Ising model on the stuffed kagome lattice, with J₁, J₁′, J₂, W and h

The infinite stuffed kagome lattice consists of the integer points (x, y), of type A where x and y are both even and B elsewhere, with metric R² = x² + xy + y². Each site has a spin σ = ±1, and H = Σ J σᵢσⱼ + Σ W σᵢσⱼσₖ − Σ h σᵢ, counting each pair once, with couplings labelled by symmetry class. W acts on every image of the equilateral triangle (0,0), (1,0), (0,1) (3/2 per site).

class | R² | example | pairs per site
1 | 1 | (0,0) to (1,0), A–B | 3/2
1′ | 1 | (1,0) to (0,1), B–B | 3/2
2 | 3 | (0,0) to (1,1), A–B | 3/2

Bound the ground-state energy per site, E₀, for (J₁, J₁′, J₂, W, h) = (5, 3, −1, 1, 1), (3, 2, −1, −1, 1) and (−6, 5, −1, 1, 5).

With spatial averages M = ⟨σ⟩, C = ⟨σᵢσⱼ⟩ and T = ⟨σᵢσⱼσₖ⟩, the energy per site is E = (3/2)J₁C₁ + (3/2)J₁′C₁′ + (3/2)J₂C₂ + (3/2)WT − (1/4)hM_A − (3/4)hM_B. An inequality that holds in every state of a small cluster can be averaged over all the cluster's symmetry images. That makes it a linear constraint on these moments in any configuration, periodic or not. Below, a, b, c, … are the values on a cluster's sites, in order, and brackets give the classes of their pairs. Each step adds a constraint that the last optimum violates, and minimizes E again. The steps were picked from a wider search, with the final certificate known.

For (5, 3, −1, 1, 1), E = −(1/4)M_A − (3/4)M_B + (15/2)C₁ + (9/2)C₁′ − (3/2)C₂ + (3/2)T. Term by term, E ≥ −16 at the moments (M_A, M_B, C₁, C₁′, C₂, T) = (1, 1, −1, −1, 1, −1).
On the pair a (1,0), b (0,1) [types BB; in class 1′], L₁ = ⟨(1−a)(1−b)⟩ = 1 − 2M_B + C₁′ ≥ 0. It was −2 at the last optimum; now linear programming gives E ≥ −61/4 at (1, 0, −1, −1, 1, −1).
On (0,0), (1,0) [types AB; in class 1], L₂ = ⟨(1−a)(1−b)⟩ = 1 − M_A − M_B + C₁ ≥ 0. It was −1; now E ≥ −15 at (0, 0, −1, −1, 1, −1).
On the equilateral triangle a (0,0), b (1,0), c (0,1) [types ABB; ab, ac in class 1; bc in 1′], ⟨(a+b+c)²⟩ = 3 + 4C₁ + 2C₁′ ≥ 1, as the sum is odd, so L₃ = 1 + 2C₁ + C₁′ ≥ 0. It was −2; now E ≥ −31/4 at (1, 0, 0, −1, 1, −1).
On (0,0), (1,0), (1,1) [types ABB; ab in 1; bc in 1′; ac in 2], (b+c−a)² ≥ 1 gives L₄ = 1 − C₁ + C₁′ − C₂ ≥ 0. It was −1; now E ≥ −22/3 at (1/3, 1/3, −1/3, −1/3, 1, −1).
The certificate is E + 22/3 = (1/4)L₁ + (1/4)L₂ + (23/6)L₃ + (5/12)L₄ + (13/12)(1 − C₂) + (3/2)(1 + T), in which no term is negative. From above, a search of periodic cells suggests σ = −1 only where x − y ≡ 0 mod 3 (12-site √3×√3 cell). Per cell 12 of 18, 12 of 18 and 0 of 18 pairs are antiparallel, which matches the optimum, so E₀ = −22/3.
Relative to the ordering energy (a uniformly random configuration’s energy minus this one’s), 22/3, the gap went 118%, 108%, 105%, 5.7%, 0, and dropping one constraint reopens it to 4.5% (L₁), 2.3% (L₂), 105% (L₃) or 5.7% (L₄). For general couplings the multipliers are h/4 on L₁, h/4 on L₂, (3J₁ + 3J₁′ − h)/6 on L₃, (12J₁′ − 6J₁ − h)/12 on L₄, (6J₁ − 12J₁′ − 18J₂ + h)/12 on (1 − C₂) and 3W/2 on (1 + T). Varying h alone, the proof holds for 0 ≤ h ≤ 6.

For (3, 2, −1, −1, 1), E = −(1/4)M_A − (3/4)M_B + (9/2)C₁ + 3C₁′ − (3/2)C₂ − (3/2)T. With L₁ to L₄, E ≥ −35/6 at (1/3, 1/3, −1/3, −1/3, 1, 1).
On (0,0), (1,0), (0,1) [types ABB; ab, ac in 1; bc in 1′; abc in T], L₅ = ⟨(1−a)(1−b)(1−c)⟩ = 1 − M_A − 2M_B + 2C₁ + C₁′ − T ≥ 0. It was −2; now E ≥ −21/4 at (−1, 0, −1/3, −1/3, 1, 1).
On (0,0), (1,1) [types AB; in class 2], L₆ = ⟨(1+a)(1−b)⟩ = 1 + M_A − M_B − C₂ ≥ 0. It was −1; now E ≥ −31/6 at (−1/3, −1/3, −1/3, −1/3, 1, 1).
The certificate is E + 31/6 = (13/6)L₃ + (1/2)L₄ + (1/3)L₅ + (1/12)L₆ + (11/12)(1 − C₂) + (7/6)(1 − T). Take σ = +1 only where x − y ≡ 0 mod 3 (12-site √3×√3 cell). Per cell 12 of 18, 12 of 18 and 0 of 18 pairs are antiparallel, which matches the optimum, so E₀ = −31/6.
Relative to the ordering energy, 31/6, the gap went 13%, 1.6%, 0, and dropping one constraint reopens it to 84% (L₃), 9.7% (L₄), 13% (L₅) or 1.6% (L₆). As M_A = −1/3 + (1/3)L₃ − (1/3)L₅ + (2/3)L₆ − (2/3)(1 − C₂) + (1/3)(1 − T), any configuration within ε of E₀ has −1/3 − ε ≤ M_A ≤ −1/3 + 8ε.

For (−6, 5, −1, 1, 5), E = −(5/4)M_A − (15/4)M_B − 9C₁ + (15/2)C₁′ − (3/2)C₂ + (3/2)T. With L₁ to L₆, E ≥ −71/4 at (1, 0, 1, −1, −1, −1).
On the sites of L₃, (b+c−a)² ≥ 1 gives L₇ = 1 − 2C₁ + C₁′ ≥ 0. It was −2; now E ≥ −41/4 at (1, 0, 0, −1, 0, −1).
On (1,0), (0,1), (1,1) [types BBB; all pairs in class 1′], (a+b+c)² ≥ 1 gives L₈ = 1 + 3C₁′ ≥ 0. It was −2; now E ≥ −10 at (1, 1/3, 1/3, −1/3, 1/3, −1).
On the sites of L₅, L₉ = ⟨(1+a)(1−b)(1−c)⟩ = 1 + M_A − 2M_B − 2C₁ + C₁′ + T ≥ 0. It was −2/3; now E ≥ −9 at (1, 1/3, 1/3, −1/3, 1/3, −1/3).
The certificate is E + 9 = (3/8)L₁ + (3/2)L₄ + (9/4)L₇ + (5/8)L₈ + (3/2)L₉ + (11/4)(1 − M_A). Take σ = −1 only at (1,0), with periods (2,0), (0,2) (4-site cell). Per cell 2 of 6, 4 of 6 and 2 of 6 pairs are antiparallel, which matches the optimum, so E₀ = −9.
Relative to the ordering energy, 9, the gap went 97%, 14%, 11%, 0, and dropping one constraint reopens it to 11% (L₄), 33% (L₇), 14% (L₈) or 11% (L₉). Dropping just L₁ costs nothing. For general couplings the multipliers are (3h − 12W)/8 on L₁, −3J₂/2 on L₄, (3J₂ − 3J₁ − 6W)/4 on L₇, (2J₁ + 4J₁′ + 2J₂ + 4W − h)/8 on L₈, 3W/2 on L₉ and (6W + h)/4 on (1 − M_A). Varying h alone, the proof holds for 4 ≤ h ≤ 10. Above 10 the structure is beaten by σ = +1 everywhere, with moments (1, 1, 1, 1, 1, 1).

The searches whose results were kept took 0.04 s, with candidate clusters and inequalities already listed.